The 5pσ level of BBe⁸⁺ at R = 2 bohr

An electron in ℝ³ has H = −½Δ − 5/r_A − 4/r_B in atomic units, with A and B fixed 2 apart. In ξ = (r_A+r_B)/2 and η = (r_B−r_A)/2, 5pσ has axial angular momentum m = 0, 3 nodes in ξ and one node in η. We enclose the 5pσ eigenvalue E.

Bounds are rounded outwards (lower ones down, upper ones up). Gaps and percentages come from the printed numbers, unless stated otherwise.

At R = 0 the level is the 5p state of charge 9, at −81/50. 4sσ and 5pσ never cross, so at large R they end at −25/32 (n = 4 on A) and −1/2 (n = 4 on B) (in a tie B's state is lower, as it feels the larger neighbour), 5pσ with parabolic numbers n₁ = 3, n₂ = 0.

With E = −(1/2)p², 2r_Ar_B(H−E) splits into
X = −∂(ξ²−1)∂ + p²(ξ²−1) − 18ξ on ξ > 1 and Y = −∂(1−η²)∂ + p²(1−η²) − 2η on |η| < 1.
Let α be X's fourth eigenvalue, and β Y's second. Both grow with p, and they cancel at the p of 5pσ. So any p and λ with α ≥ λ ≥ −β prove E ≥ −(1/2)p², and the reverse inequalities prove the reverse.

For a lower bound take p = 1.69 and λ = −3.7, and put ν = 18/2p = 900/169 and x = 3.38(ξ−1). Expand in Laguerre functions, f = e^(−x/2) Σ cₖLₖ(x). X is the diagonal 6.76(k+1/2) − ν(ν−1) − 18, plus D†D with D = x d/dx + x/2 − 731/169. D†D is a sum of squares that link neighbouring k. Dropping the squares that reach k ≥ 6 can only lower X + 3.7. It leaves a diagonal tail ≥ 6.60 and this form, exact in the proof and rounded here:
−33.95c₀² − 27.19c₁² − 20.43c₂² − 13.67c₃² − 6.915c₄² − 0.1549c₅² + (4.325c₀ + c₁)² + (3.325c₁ + 2c₂)² + (2.325c₂ + 3c₃)² + (1.325c₃ + 4c₄)² + (0.3254c₄ + 5c₅)².
Gaussian elimination, here and below on the exact form, gives the pivots −15.2 (c₀), −13.9 (c₁), −7.85 (c₂), 3.28 (c₃), 0.632 (c₄), 20.7 (c₅). Each negative one counts an eigenvalue under λ, and with 3 negative pivots, α ≥ −3.7.

On series Σ (2l+1)uₗPₗ(η) of Legendre polynomials, Y − 3.7 has the form Σ [(2l+1)(l²+l−5.7)uₗ² + 2(l+1)(uₗ−uₗ₊₁)² + 2.8561(l+1)(l+2)(uₗ−uₗ₊₂)²/(2l+3)]. Dropping the squares that reach l ≥ 5 leaves a tail ≥ 24.3 and this symmetric 5×5 band matrix:
l | diagonal | to l+1 | to l+2 | pivot
0 | −1.796 | −2 | −1.904 | −1.80
1 | −1.673 | −4 | −3.427 | 0.555
2 | 18.30 | −6 | −4.896 | 13.9
3 | 61.53 | −8 | – | 18.1
4 | 141.6 | – | – | 129
With one negative pivot, β ≥ 3.7 and E ≥ −(1/2)(1.69)² ≥ −1.429.

For an upper bound keep every square, but set the coefficients with k ≥ 6 or l ≥ 5 to zero, which can only raise α and β. At p = 1.68, λ = −3.8 and ν = 75/14, X + 3.8 gives
−34.18c₀² − 27.46c₁² − 20.74c₂² − 14.02c₃² − 7.302c₄² − 0.5818c₅² + (4.357c₀ + c₁)² + (3.357c₁ + 2c₂)² + (2.357c₂ + 3c₃)² + (1.357c₃ + 4c₄)² + (0.3571c₄ + 5c₅)² + (−0.6429c₅)²,
with pivots −15.2 (c₀), −13.9 (c₁), −7.95 (c₂), 3.11 (c₃), −0.656 (c₄), 29.7 (c₅), so α < −3.8. Y − 3.8 gives Σ [(2l+1)(l²+l−5.8)uₗ² + 2(l+1)(uₗ−uₗ₊₁)² + 2.8224(l+1)(l+2)(uₗ−uₗ₊₂)²/(2l+3)]:
l | diagonal | to l+1 | to l+2 | pivot
0 | −1.918 | −2 | −1.882 | −1.92
1 | −2.013 | −4 | −3.387 | 0.0720
2 | 17.72 | −6 | −4.838 | −38.2
3 | 67.06 | −8 | – | 180
4 | 158.3 | – | – | 159
With 2 negative pivots, β < 3.8 and E < −1.411.

Keeping N Laguerre and L Legendre terms, and tuning p, gives these bounds on E. The spreads are the distances between the two bounds on α, and on β, at the true p.
N | L | α spread | β spread | lower | upper | gap/(−E) | time
0 | 0 | – | – | −2.41 | none | – | 6 ms
5 | 3 | 0.3 | 0.7 | −1.457 | −1.418 | 2.7% | 8 ms
6 | 5 | 0.0003 | 0.006 | −1.42242 | −1.42208 | 0.024% | 10 ms
6 | 7 | 0.0003 | 5×10⁻⁶ | −1.422108 | −1.422090 | 0.0013% | 10 ms
8 | 7 | 1×10⁻⁶ | 5×10⁻⁶ | −1.42210491 | −1.42210457 | 2.4×10⁻⁵% | 7 ms
10 | 9 | 2×10⁻⁸ | 1×10⁻⁹ | −1.4221046263 | −1.4221046250 | 9.1×10⁻⁸% | 9 ms
The first row, with no squares, solves 14p + 9/p − 81/p² = 18. With long cuts but one whole group of squares omitted, the bound is −2.09 without D†D (47% too low), −1.58 without 2(1−η) (11% too low) and −1.506 without p²(1−η²) (5.9% too low).

Uncertified, the eigenfunctions of X and Y for 5pσ have ⟨ξ⟩ = 2.623, ⟨ξ²⟩ = 9.866, ⟨η⟩ = −0.420 and ⟨η²⟩ = 0.504. So ⟨1/r_A⟩ = (2.623 − 0.420)/(9.866 − 0.504) = 0.235, ⟨1/r_B⟩ = (2.623 + 0.420)/(9.866 − 0.504) = 0.325. Their unrounded values give ⟨−½Δ⟩ = 1.05 and, by the virial theorem, dE/dR = 0.18.

Changing the number of η nodes from 1, cuts that reach a gap of 0.01% before rounding give:
level | ξ, η nodes | p | N | L | E
4sσ | 3, 0 | 1.8 | 5 | 6 | [−1.5790, −1.5789]
5pσ | 3, 1 | 1.7 | 6 | 6 | [−1.4222, −1.4220]
6dσ | 3, 2 | 1.6 | 6 | 7 | [−1.2329, −1.2328]
7fσ | 3, 3 | 1.4 | 7 | 7 | [−0.96897, −0.96893]
8gσ | 3, 4 | 1.2 | 10 | 8 | [−0.68464, −0.68462]